A moment hierarchy for Fe₄Cr₄ as a butterfly with four outer sites

Sites 1, 2, 3, 4 are Fe³⁺ (s = 5/2); sites 5, 6, 7, 8 are Cr³⁺ (s = 3/2). H = Σ J Sᵢ·Sⱼ over 13 bonds (model values, cm⁻¹):
J = 40 on 1–2
J = 20 on 1–3, 1–4, 2–3, 2–4
J = 10 on 1–5, 1–6, 2–7, 2–8, 3–5, 3–7, 4–6, 4–8
It has 331,776 states and 4 site symmetries. Enclose its ground-state energy E₀.

Bounds, including those in the coupled state's steps, are rounded outwards (lower ones down, upper ones up). Gaps and percentages come from the printed bounds.

Luttinger–Tisza. As a matrix, J + diag(μ) ⪰ 0 for μ = 51.6 on {1,2}, 21.7 on {3,4} and 17.4 on {5,6,7,8}. Then H + ½Σ μSᵢ² is a sum of squares, and E₀ ≥ −½Σ μ s(s+1) = −½(2×51.6×8.75 + 2×21.7×8.75 + 4×17.4×3.75) ≥ −771.88. With s² instead, unentangled states have ⟨H⟩ ≥ −536.43.

Or split H into solvable pieces and their symmetry images, and add up the minima. S(A) sums the spins on the sites A:
  5 S(1,2,3)² ≥ 5×(1/2)×(3/2) = 3.75; likewise S(1,2,4)²
  5 S(1,3,5)² ≥ 5×(1/2)×(3/2) = 3.75; likewise S(1,4,6)², S(2,3,7)² and S(2,4,8)²
  20 S₁·S₂ ≥ −20×(5/2)×(5/2 + 1) = −175
Pairs in several pieces get their full J: 20 + 2×10 = 40 on 1–2; 2×10 = 20 on 1–3 (and pairs equivalent by symmetry). Subtract the squares' s(s+1) terms, 70×8.75 + 20×3.75 = 687.5. So E₀ ≥ 2×3.75 + 4×3.75 − 175 − 687.5 = −840. Luttinger–Tisza's optimum would make 5 S(1,2,3)² ≈ 3.63, below its minimum.

From above, couple spins of sizes a and b to c (a ⊗ b → c), step by step. In a coupled state Sᵢ acts as gᵢS(A) (projection theorem), with g = 1 at first. Joining A to B adds the energy K times the product S(A)·S(B), where K = Σ J gᵢgⱼ over the bonds between them:
  Align S(1,7,8) to 11/2: g = 3/11 for s = 3/2 and 5/11 for s = 5/2.
  Align S(2,5,6) to 11/2: g = 3/11 for s = 3/2 and 5/11 for s = 5/2.
  Align S(3,4) to 5: g = 1/2.
  S(2,5,6) with S(3,4), 11/2 ⊗ 5 → 11/2: product (35.75 − 35.75 − 30)/2 = −15, K = 2×20×(5/11)×(1/2) + 2×10×(3/11)×(1/2) = 130/11, energy −1950/11; g scales by (35.75 − 15)/35.75 = 83/143 and 60/143.
  S(1,7,8) with S(2…6), 11/2 ⊗ 11/2 → 0: product (0 − 35.75 − 35.75)/2 = −35.75, K = 40×(415/1573)×(5/11) + 2×20×(30/143)×(5/11) + 2×10×(249/1573)×(5/11) + 2×10×(415/1573)×(3/11) + 2×10×(30/143)×(3/11) > 12.6336, energy < −451.65.
So E₀ ≤ −1950/11 − 451.65 < −628.92, with S = 0.

Matrix-product states of spin 0 keeping 10, 30 and 75 multiplets (0.6 s) certify E₀ ≤ −644.22, −645.87 and −645.88. From below, minimize ⟨H⟩ over moments that obey ⟨O†O⟩ ≥ 0 for O in a growing span of operators, and two commutator conditions that any ground state meets. Quadratics are Sᵢ·Sⱼ, Sᵢ×Sⱼ and the symmetric traceless tensors SᵢᵃSⱼᵇ (also with i = j). Gaps are relative to the best trial energy, −645.88:
  the identity and the 8 spins, which is Luttinger–Tisza with the best μ (10 moments, <0.1 s): E₀ ≥ −770.53, gap 19%
  + quadratics on the 13 bonds (81 moments, <0.1 s): E₀ ≥ −665.93, gap 3.1%
  + quadratics on 26 pairs within distance 2 (128 moments, 0.1 s): E₀ ≥ −652.07, gap 0.96%
  + quadratics on all 28 pairs (128 moments, 0.1 s): E₀ ≥ −651.78, gap 0.91%
  + ⟨[H, Sᵢ·Sⱼ×Sₖ]⟩ = 0 (128 moments, 0.1 s): E₀ ≥ −651.46, gap 0.86%
  + ⟨[O†, [H, O]]⟩ ≥ 0 (128 moments, 0.5 s): E₀ ≥ −650.58, gap 0.73%
  + Sᵢ(Sⱼ·Sₖ) and Sᵢ·Sⱼ×Sₖ on connected sites (645 moments, 1 s): E₀ ≥ −647.05, gap 0.18%
So −80.882 ≤ E₀/8 ≤ −80.735. Entanglement gains at least −536.43 + 645.88 = 109.45 cm⁻¹, and the enclosure's width, 1.17, is 1.1% of that.

The quadratics gain 118.75 in reaching −651.78. That bound falls to −666.98 (13% of the gain lost) without Sᵢ·Sⱼ, falls to −744.58 (78% of the gain lost) without Sᵢ×Sⱼ and falls to −651.87 (under 1% of the gain lost) without the tensors.

Uncertified mean ⟨Sᵢ·Sⱼ⟩ in the last relaxation (trial state in brackets), for 24 of the 28 pairs:
  distance 1: −6.09 (−6.08) on 1–2, −2.43 (−2.43) on 4 pairs like 1–3, −2.11 (−2.41) on 4 pairs like 1–5, −3.11 (−2.81) on 4 pairs like 3–5
  distance 2: 3.38 (3.50) on 4 pairs like 1–7, 5.58 (5.66) on 3–4, −2.15 (−1.97) on 4 pairs like 3–6
  distance 3: −0.74 (−1.16) on 2 pairs like 5–8
The pieces' gap of 30% arises as the trial state's unrounded correlations give 5 S(1,2,3)² ≈ 22 against 3.75, 5 S(1,3,5)² ≈ 30 against 3.75 and 20 S₁·S₂ ≈ −122 against −175.

With ⟨H⟩ at most the trial energy, quadratics and commutators certify that in any ground state ⟨Sᵢ·Sⱼ⟩, averaged over the 4 pairs like 1–3, is in [−2.97, −1.87], out of [−8.75, 6.25]. Likewise S(S+1) ≤ 4.3, so the total spin is at most 1.